H in a harmonic well, m = 2, odd in z: a lower bound from the local energy, built term by term

An electron moves at distance r from a charge 1 fixed at the origin, and at distance ρ from the z axis. A harmonic trap centred on the origin has frequency 0.2 along z and 0 across. E is the lowest level with angular momentum 2 about the z axis that is odd in z. In atomic units
  H = −∇²/2 + V, with V = z²/50 − 1/r.
A large variational calculation gives E ≈ 0.233239 (computed), and the continuum for this symmetry starts at 0.3. The task is to prove a lower bound without a basis set.

The configurations are 0 ≤ ρ ≤ r, and V = −1/r + r²/50 − ρ²/50. The lowest state is unique and has no nodes beyond those that its symmetry forces, so it is χ times a function of r and ρ, where χ = (x + iy)²z. As ∇²χ = 0, ∇²(χf) = χΔf, where Δf = ∇²f + 2∇χ·∇f/χ. Then
  |∇r|² = 1, |∇ρ|² = 1, ∇r·∇ρ = ρ/r, Δr = 8/r, Δρ = 5/ρ.

The local energy of φ = χ exp(−S) is
  W = Hφ/φ = V + ΔS/2 − |∇S|²/2.
For any state ψ of this form, integration by parts gives ⟨ψ|H − W|ψ⟩ = ∫|∇ψ − ψ∇φ/φ|²/2 ≥ 0, so E ≥ inf W (Barta's inequality). Here S must be finite inside the region. It may have cusps, but no kink across a surface, which would add a delta function to W. W is concave in the coefficients of S, so optimizing them is a convex problem with one constraint for each configuration, and only a few constraints are active. Adding a multiple of f to S changes W at the rate Δf/2 − ∇S·∇f. It can raise the best bound by at most its coefficient times the sum of these rates, weighted by the active constraints' Lagrange multipliers. Limits are for ε → 0⁺. Where W diverges, the constraint is that its leading coefficient is not negative, and the rates are those of that coefficient. The rates use the printed coefficients. Multipliers and optimized values are only computed. The multipliers add up to 1, apart from those where W diverges, and negligible ones are left out. “Proved” means that W ≥ the bound, with its denominators cleared, was verified rigorously for all configurations by Bernstein subdivision. Proved bounds are rounded down, and the gaps and their percentages come from the bounds and E as printed.

Start with S = αr, for which
  W = (4α − 1)/r − α²/2 + r²/50 − ρ²/50.
With α = 0.3, E ≥ −0.05 is proved, which leaves a gap of 0.28 to the computed E.
At the optimum, the active constraints are:
  (1) r = 1/ε, ρ = 1/ε (far away, perpendicular to the axis): W → −α²/2, multiplier 0.69
  (2) r = 5, ρ = 5 (perpendicular to the axis): W = −α²/2 + 4α/5 − 1/5, multiplier 0.31
Constraint (2) lies on r = ρ, where
  W = (4α − 1)/ρ − α²/2.

Each new term comes from a scan of simple ones, with constants sized from the variational wave function. Every candidate in turn is added, with all the coefficients roughly optimized, and one is picked by how much of the gap it closes, with a penalty for a long Δf. The other candidates shown are sampled afterwards, favouring those that gain, but leaving out any that beat it or nearly tie. Pairs of the candidates shown are tried too, though some may be skipped. A pair is kept only if it looks clearly better than those tried that include the term picked and have no tiny coefficient. The search also tries dropping a term that it added earlier, or changing any constant in it. These tries are reported only when they are adopted.

Round 1. About 80 candidates are tried for a term βf, including these:
  f = ρ⁴/(3 + r)³, Δf = 32ρ²/(3 + r)³ − 48ρ⁴/(r(3 + r)⁴) + 12ρ⁴/(3 + r)⁵.
  f = r² − ρ², Δf = 6.
  f = ρ⁴/(10 + r)³, Δf = 32ρ²/(10 + r)³ − 48ρ⁴/(r(10 + r)⁴) + 12ρ⁴/(10 + r)⁵.
  f = r(r² − ρ²)/(3 + r), Δf = 6(27r² − 18ρ² + 11r³ − 5rρ² + r⁴)/(r(3 + r)³).
With all the coefficients optimized again:
  f | rates at (1), (2) | weighted sum | best β | bound
  ρ⁴/(3 + r)³ | −0.3, 0.0076 | −0.20 | −1.4 | 0.000
  r² − ρ² | 3, 3 | 3 | 0.076 | 0.184
  ρ⁴/(10 + r)³ | −0.3, 0.031 | −0.20 | −0.95 | 0.000
  r(r² − ρ²)/(3 + r) | 3, 1.9 | 2.7 | 0.099 | 0.207
Keep r(r² − ρ²)/(3 + r), so that S = αr + βr(r² − ρ²)/(3 + r).
With β = 0.099 and α = 0.36, E ≥ 0.205 is proved, which leaves a gap of 0.028.
At the optimum, the active constraints are:
  (1) r = 9, ρ = 9 (perpendicular to the axis): W = −α²/2 + 4α/9 + 9β/4 − 1/9, multiplier 0.98
  (2) r = 16, ρ = 0 (along the axis): multiplier 0.02
Constraint (2) lies on ρ = 0, where
  W = (4α − 1)/r + r²/50 + 9βr/(3 + r) − 7βr²/(3 + r)² + βr³/(3 + r)³ − (α + 3βr²/(3 + r) − βr³/(3 + r)²)²/2.

Round 2. About 80 candidates are tried for a term γf, including these:
  f = ρ⁴/r³, Δf = 32ρ²/r³ − 36ρ⁴/r⁵.
  f = r², Δf = 18. It makes ε²W → −2γ² at r = 1/ε, ρ = 1/ε, so γ = 0.
  f = (r² − ρ²)²/(30 + r)², Δf = 2(9000r + 120r² + 480ρ² − 3r³ + 13rρ²)(r² − ρ²)/(r(30 + r)⁴).
  f = ρ²/(100 + ρ²), Δf = 12/(100 + ρ²) − 20ρ²/(100 + ρ²)² + 8ρ⁴/(100 + ρ²)³.
Two more from the sample are left out, because their weighted sums of rates are unreliable.
With all the coefficients optimized again:
  f | rates at (1), (2) | weighted sum | best γ | bound
  ρ⁴/r³ | −0.58, 0 | −0.57 | −0.042 | 0.2291
  (r² − ρ²)²/(30 + r)² | 0, −20 | −0.4 | −0.010 | 0.2106
  ρ²/(100 + ρ²) | −0.0069, 0.06 | −0.0056 | −0.57 | 0.2097
Keep ρ⁴/r³, so that S = αr + βr(r² − ρ²)/(3 + r) + γρ⁴/r³.
With γ = −0.042, β = 0.0983 and α = 0.376, E ≥ 0.229 is proved, which leaves a gap of 0.0042.
At the optimum, the active constraints are:
  (1) r = 6.44, ρ = 5.77 (at 64° to the axis): multiplier 0.58
  (2) r = 13, ρ = 13 (perpendicular to the axis): W = −α²/2 − αγ − γ²/2 + 4α/13 + 39β/16 − 2γ/13 − 1/13, multiplier 0.41
  (3) r = 14, ρ = 0 (along the axis): multiplier 0.01

Round 3. About 70 candidates are tried for a term δf, including these:
  f = r². It makes ε²W → −2δ² at r = 1/ε, ρ = 1/ε, so δ = 0.
  f = r/(100 + ρ²), Δf = 8/(r(100 + ρ²)) − 12r/(100 + ρ²)² − 4ρ²/(r(100 + ρ²)²) + 8rρ²/(100 + ρ²)³.
  f = (r² − ρ²)²/(30 + r)³, Δf = 4(4500r − 60r² + 360ρ² − 4r³ + 9rρ²)(r² − ρ²)/(r(30 + r)⁵).
  f = ρ⁴/r², Δf = 32ρ²/r² − 26ρ⁴/r⁴. It makes ε²W → −2δ² at r = 1/ε, ρ = 1/ε, so δ = 0.
  f = ln(30 + ρ), Δf = 5/(ρ(30 + ρ)) − 1/(30 + ρ)². It makes εW → δ/12 at r = 5 + ε, ρ = ε, so δ ≥ 0.
With all the coefficients optimized again:
  f | rates at (1), (2), (3) | weighted sum | best δ | bound
  r/(100 + ρ²) | −0.00052, 0.00048, −0.034 | −0.00044 | −3.6 | 0.2305
  (r² − ρ²)²/(30 + r)³ | 0.00046, 0, −0.27 | −0.0024 | −0.47 | 0.2301
  ln(30 + ρ) | 0.0030, −0.0036, +∞ | +∞ | 0.51 | 0.2294
Keep r/(100 + ρ²), so that S = αr + βr(r² − ρ²)/(3 + r) + γρ⁴/r³ + δr/(100 + ρ²).
With δ = −4, γ = −0.047, β = 0.0993 and α = 0.394, E ≥ 0.2304 is proved, which leaves a gap of 0.0028.
At the optimum, the active constraints are:
  (1) r = 17, ρ = 17 (perpendicular to the axis): multiplier 0.505
  (2) r = 5.62, ρ = 4.89 (at 60° to the axis): multiplier 0.49
  (3) r = 26, ρ = 6 (at 13° to the axis): multiplier 0.005

Round 4. About 70 candidates are tried for a term ηf, including these:
  f = (r² − ρ²)/(30 + r)², Δf = 6/(30 + r)² − 24r/(30 + r)³ + 24ρ²/(r(30 + r)³) + 6r²/(30 + r)⁴ − 6ρ²/(30 + r)⁴.
  f = ρ⁶/r⁵, Δf = 60ρ⁴/r⁵ − 70ρ⁶/r⁷.
  f = ρ⁴/(r³(3 + r)), Δf = 32ρ²/(r³(3 + r)) − 36ρ⁴/(r⁵(3 + r)) − 10ρ⁴/(r⁴(3 + r)²) + 2ρ⁴/(r³(3 + r)³).
  f = (r² − ρ²)²/r², Δf = −6 + 32ρ²/r² − 26ρ⁴/r⁴.
  f = ρ³/(30 + r), Δf = 21ρ/(30 + r) − 14ρ³/(r(30 + r)²) + 2ρ³/(30 + r)³. It makes ε²W → −2η² at r = 1/ε, ρ = 1/ε, so η = 0.
With all the coefficients optimized again:
  f | rates at (1), (2), (3) | weighted sum | best η | bound
  (r² − ρ²)/(30 + r)² | 0.0014, −0.00038, −0.046 | 0.00029 | 5.7 | 0.23133
  ρ⁶/r⁵ | −0.65, 0.66, 0.0060 | −0.0048 | no gain (meaning under about 1% of what is left to gain)
  ρ⁴/(r³(3 + r)) | −0.019, 0.046, 0.0026 | 0.013 | 0.14 | 0.23146
  (r² − ρ²)²/r² | 0, 0.44, −260 | −1.1 | −0.00059 | 0.23108
Keep ρ⁴/(r³(3 + r)), so that S = αr + βr(r² − ρ²)/(3 + r) + γρ⁴/r³ + δr/(100 + ρ²) + ηρ⁴/(r³(3 + r)).
With η = 0.14, δ = −5, γ = −0.057, β = 0.0993 and α = 0.3974, E ≥ 0.23141 is proved, which leaves a gap of 0.0018.
At the optimum, the active constraints are:
  (1) r = 10.12, ρ = 9.76 (at 75° to the axis): multiplier 0.7592
  (2) r = 5.46, ρ = 4.98 (at 66° to the axis): multiplier 0.24
  (3) r = 28, ρ = 8 (at 17° to the axis): multiplier 0.0008

Round 5. About 60 candidates are tried for a term ζf, including these:
  f = (r² − ρ²)/(100 + r²), Δf = 6/(100 + r²) − 26r²/(100 + r²)² + 26ρ²/(100 + r²)² + 8r⁴/(100 + r²)³ − 8r²ρ²/(100 + r²)³.
  f = r/(300 + ρ²), Δf = 8/(r(300 + ρ²)) − 12r/(300 + ρ²)² − 4ρ²/(r(300 + ρ²)²) + 8rρ²/(300 + ρ²)³.
  f = ln(30 + ρ²), Δf = 12/(30 + ρ²) − 4ρ²/(30 + ρ²)².
  f = ln(100 + ρ²), Δf = 12/(100 + ρ²) − 4ρ²/(100 + ρ²)².
  f = r(r² − ρ²)/(30 + r), Δf = 18r/(30 + r) − 12ρ²/(r(30 + r)) − 14r²/(30 + r)² + 14ρ²/(30 + r)² + 2r³/(30 + r)³ − 2rρ²/(30 + r)³.
  f = (r² − ρ²)²/(3 + r)³, Δf = 4(45r − 6r² + 36ρ² − 4r³ + 9rρ²)(r² − ρ²)/(r(3 + r)⁵).
  f = ρ²/r, Δf = 12/r − 10ρ²/r³.
With all the coefficients optimized again:
  f | rates at (1), (2), (3) | weighted sum | best ζ | bound
  (r² − ρ²)/(100 + r²) | 0.00026, 0.0047, −0.062 | 0.0013 | 0.68 | 0.23207
  r/(300 + ρ²) | −0.00021, 0.00057, −0.014 | −0.000034 | −5.3 | 0.23156
  ln(30 + ρ²) | −0.017, 0.037, 0.0073 | −0.0040 | −0.11 | 0.23178
  ln(100 + ρ²) | −0.0082, 0.020, 0.0077 | −0.0014 | −0.23 | 0.23172
  r(r² − ρ²)/(30 + r) | 0.039, 0.21, −170 | −0.056 | −0.0071 | 0.23178
  (r² − ρ²)²/(3 + r)³ | 0.012, 0.037, −5.3 | 0.014 | 0.053 | 0.23195
  ρ²/r | −0.084, 0.17, 0.49 | −0.023 | −0.060 | 0.23268
Keep ρ²/r, so that S = αr + βr(r² − ρ²)/(3 + r) + γρ⁴/r³ + δr/(100 + ρ²) + ηρ⁴/(r³(3 + r)) + ζρ²/r.
With ζ = −0.06, η = 0.223, δ = −5.65, γ = −0.0392, β = 0.09843 and α = 0.4293, E ≥ 0.23266 is proved, which leaves a gap of 0.00058.
At the optimum, the active constraints are:
  (1) r = 9.2, ρ = 8.6 (at 69° to the axis): multiplier 0.556
  (2) r = 13.4, ρ = 13.4 (perpendicular to the axis): multiplier 0.24
  (3) r = 5.15, ρ = 4.79 (at 68° to the axis): multiplier 0.19
  (4) r = 4, ρ = 4 (perpendicular to the axis): multiplier 0.006
  (5) r = 14, ρ = 6 (at 25° to the axis): multiplier 0.005
  (6) r = 1.4, ρ = 0 (along the axis): multiplier 0.003

Round 6. About 45 candidates are tried for a term κf, including these:
  f = ln(100 + r²), Δf = 18/(100 + r²) − 4r²/(100 + r²)².
  f = ln(3 + r), Δf = 8/(r(3 + r)) − 1/(3 + r)².
  f = r²ρ²/(100 + r²), Δf = 12r²/(100 + r²) + 26ρ²/(100 + r²) − 34r²ρ²/(100 + r²)² + 8r⁴ρ²/(100 + r²)³. It makes ε²W → −2κ² at r = 1/ε, ρ = 1/ε, so κ = 0.
  f = r²ρ²/(300 + r²), Δf = 12r²/(300 + r²) + 26ρ²/(300 + r²) − 34r²ρ²/(300 + r²)² + 8r⁴ρ²/(300 + r²)³. It makes ε²W → −2κ² at r = 1/ε, ρ = 1/ε, so κ = 0.
  f = ρ², Δf = 12. It makes ε²W → −2κ² at r = 1/ε, ρ = 1/ε, so κ = 0.
  f = (r² − ρ²)²/(30 + r)³.
With all the coefficients optimized again:
  f | rates at (1), (2), (3), (4), (5), (6) | weighted sum | best κ | bound
  ln(100 + r²) | −0.0099, −0.0048, 0.033, 0.054, −0.20, 0.074 | −0.00084 | −0.21 | 0.23279
  ln(3 + r) | −0.0119, −0.00429, 0.0351, 0.0886, −0.127, 0.512 | 0.00046 | 0.067 | 0.23270
  (r² − ρ²)²/(30 + r)³ | 0.00019, 0, 0.00054, 0, −0.19, 0.00040 | −0.00074 | −0.35 | 0.23276
Keep ln(100 + r²), so that S = αr + βr(r² − ρ²)/(3 + r) + γρ⁴/r³ + δr/(100 + ρ²) + ηρ⁴/(r³(3 + r)) + ζρ²/r + κ ln(100 + r²).
With κ = −0.2, ζ = −0.0655, η = 0.242, δ = −6.5, γ = −0.0392, β = 0.09833 and α = 0.45577, E ≥ 0.23277 is proved, which leaves a gap of 0.00047.

In all, S = 0.45577r + 0.09833r(r² − ρ²)/(3 + r) − 0.0392ρ⁴/r³ − 6.5r/(100 + ρ²) + 0.242ρ⁴/(r³(3 + r)) − 0.0655ρ²/r − 0.2 ln(100 + r²)
gives E ≥ 0.23277. The gap is 0.17% of the first one, and 0.70% of the binding energy. Optimized, all the terms give 0.23279, and leaving out one that was added earlier would give:
  without r(r² − ρ²)/(3 + r): 0.00
  without ρ⁴/r³: 0.2263
  without r/(100 + ρ²): 0.2306
  without ρ⁴/(r³(3 + r)): 0.2308
  without ρ²/r: 0.23146